The order of the levels of an attractive power law

In the continuum in three dimensions, H = −∇² + V(r) (ħ = 1, mass ½), with V(r) = −1/r^(4/3). A level's label starts with its number of radial nodes plus ℓ + 1. In what order do the lowest levels come, and how short a proof does each step have?

Bounds are rounded outwards (lower ones down, upper ones up), and each staircase's heights away from the curve that it bounds, sometimes with an extra margin. Gaps between levels come from the printed numbers.

At a fixed energy ε, w = √r times the radial function obeys w″ = Qw in the variable ln r, with Q = (ℓ + ½)² + r²(V − ε). By Sturm's theorem its zeros count the sector's levels below ε, and raising Q can only remove zeros. So a staircase above Q can prove that one level is below ε, and a staircase below Q that the next is above. The table lists consecutive levels from a validated integration, with the running number of states, not counting spin. It then gives the gap to the next level, between the middles of their intervals and relative to the lower one's binding energy, a separating ε, and the fewest steps found for the two staircases, with at most 60 each and round radii.

level | E between | states | gap | ε | steps
1s | −0.2256 and −0.2255 | 1 | 91% | −0.08 | 6 + 4
2s | −0.01966 and −0.01965 | 2 | 43% | −0.014 | 17 + 8
2p | −0.01127 and −0.01126 | 5 | 61% | −0.008 | 8 + 9
3s | −0.004428 and −0.004427 | 6 | 36% | −0.0036 | 29 + 12
3p | −0.002854 and −0.002853 | 9 | 27% | −0.0023 | 16 + 11
3d | −0.002079 and −0.002078 | 14 | 28% | −0.0019 | 19 + 25
4s | −0.001503 and −0.001502 | 15 | 30% | −0.0012 | 31 + 26
4p | −0.001047 and −0.001046 | 18 | 24% | −0.0009 | 29 + 16
4d | −0.0007940 and −0.0007939 | 23 | – | – | –

Two of these pairs of staircases are written out below. On a step of height ±k², let a be k times its length in ln r. Then y = w′/w becomes k(y + k tanh a)/(k + y tanh a) for +k², and k(y − k tan a)/(k + y tan a) for −k². A finite first step starts w at y = k, and the last step adds a zero if it's entered with y < −k. A wall is an infinitely high step, which starts w at zero or ends the count. Each row gives the radius where a step ends, its height (proved in interval arithmetic), a, the new y and the zeros so far. The proof itself uses unrounded a and y.

For 2s < −0.014, Q = 0.25 − r^(2/3) + 0.014r², and a staircase above Q must give at least two zeros:
r | height | a | y | zeros
0.059 | 0.26 | – | 0.5099 | 0
0.165 | 0.1 | 0.3252 | 0.4044 | 0
0.295 | −0.05 | 0.1299 | 0.3035 | 0
0.47 | −0.19 | 0.2030 | 0.1869 | 0
0.74 | −0.35 | 0.2685 | 0.02221 | 0
1.05 | −0.56 | 0.2618 | −0.1769 | 0
1.45 | −0.76 | 0.2814 | −0.4557 | 0
2 | −1 | 0.3216 | −0.9300 | 0
5.5 | −1.28 | 1.144 | 4.224 | 1
7.7 | −2.44 | 0.5256 | 1.292 | 1
14 | −2.81 | 1.002 | −0.6035 | 1
17.5 | −2.2 | 0.3310 | −1.294 | 1
21 | −1.18 | 0.1981 | −1.987 | 1
25.5 | 0.7 | 0.1624 | −3.000 | 1
33 | 5.21 | 0.5885 | −5.878 | 1
54 | 26.79 | 2.549 | 6.278 | 2
∞ | wall | – | – | 2

For 2p > −0.014, Q = 2.25 − r^(2/3) + 0.014r², and a staircase below Q must give no zeros:
r | height | a | y | zeros
1.95 | 0.74 | – | 0.8602 | 0
3.4 | 0.15 | 0.2153 | 0.6406 | 0
4.9 | −0.3 | 0.2002 | 0.4280 | 0
6.6 | −0.66 | 0.2420 | 0.2013 | 0
19 | −1.01 | 1.063 | −1.179 | 0
27 | 0.18 | 0.1491 | −1.896 | 0
49 | 3.45 | 1.107 | −2.247 | 0
∞ | 22.47 | – | k ≈ 4.740 | 0

For 3p < −0.0023, Q = 2.25 − r^(2/3) + 0.0023r², and a staircase above Q must give at least two zeros:
r | height | a | y | zeros
1.8 | 2.26 | – | 1.503 | 0
3.3 | 0.78 | 0.5353 | 1.056 | 0
4.7 | 0.06 | 0.08662 | 0.7848 | 0
6.1 | −0.5 | 0.1844 | 0.5409 | 0
7.7 | −1 | 0.2329 | 0.2692 | 0
9.4 | −1.51 | 0.2451 | −0.03626 | 0
11.5 | −2 | 0.2852 | −0.4542 | 0
14.5 | −2.54 | 0.3694 | −1.204 | 0
30 | −3.21 | 1.303 | 5.342 | 1
54 | −5.32 | 1.356 | −0.4497 | 1
64 | −4.32 | 0.3531 | −1.321 | 1
75 | −2.59 | 0.2553 | −2.216 | 1
88 | 0.28 | 0.08458 | −3.357 | 1
105 | 5.36 | 0.4089 | −5.616 | 1
150 | 25.77 | 1.811 | 16.53 | 2
∞ | wall | – | – | 2

For 3d > −0.0023, Q = 6.25 − r^(2/3) + 0.0023r², and a staircase below Q must give no zeros:
r | height | a | y | zeros
9.8 | 1.89 | – | 1.375 | 0
14 | 0.89 | 0.3365 | 1.141 | 0
17.5 | 0.21 | 0.1023 | 0.9475 | 0
21.5 | −0.42 | 0.1334 | 0.7194 | 0
25.5 | −0.92 | 0.1637 | 0.4992 | 0
31 | −1.41 | 0.2319 | 0.1990 | 0
59 | −1.78 | 0.8586 | −1.148 | 0
71 | −0.9 | 0.1756 | −1.676 | 0
85 | 0.69 | 0.1495 | −2.217 | 0
110 | 3.53 | 0.4844 | −2.924 | 0
∞ | 11.12 | – | k ≈ 3.335 | 0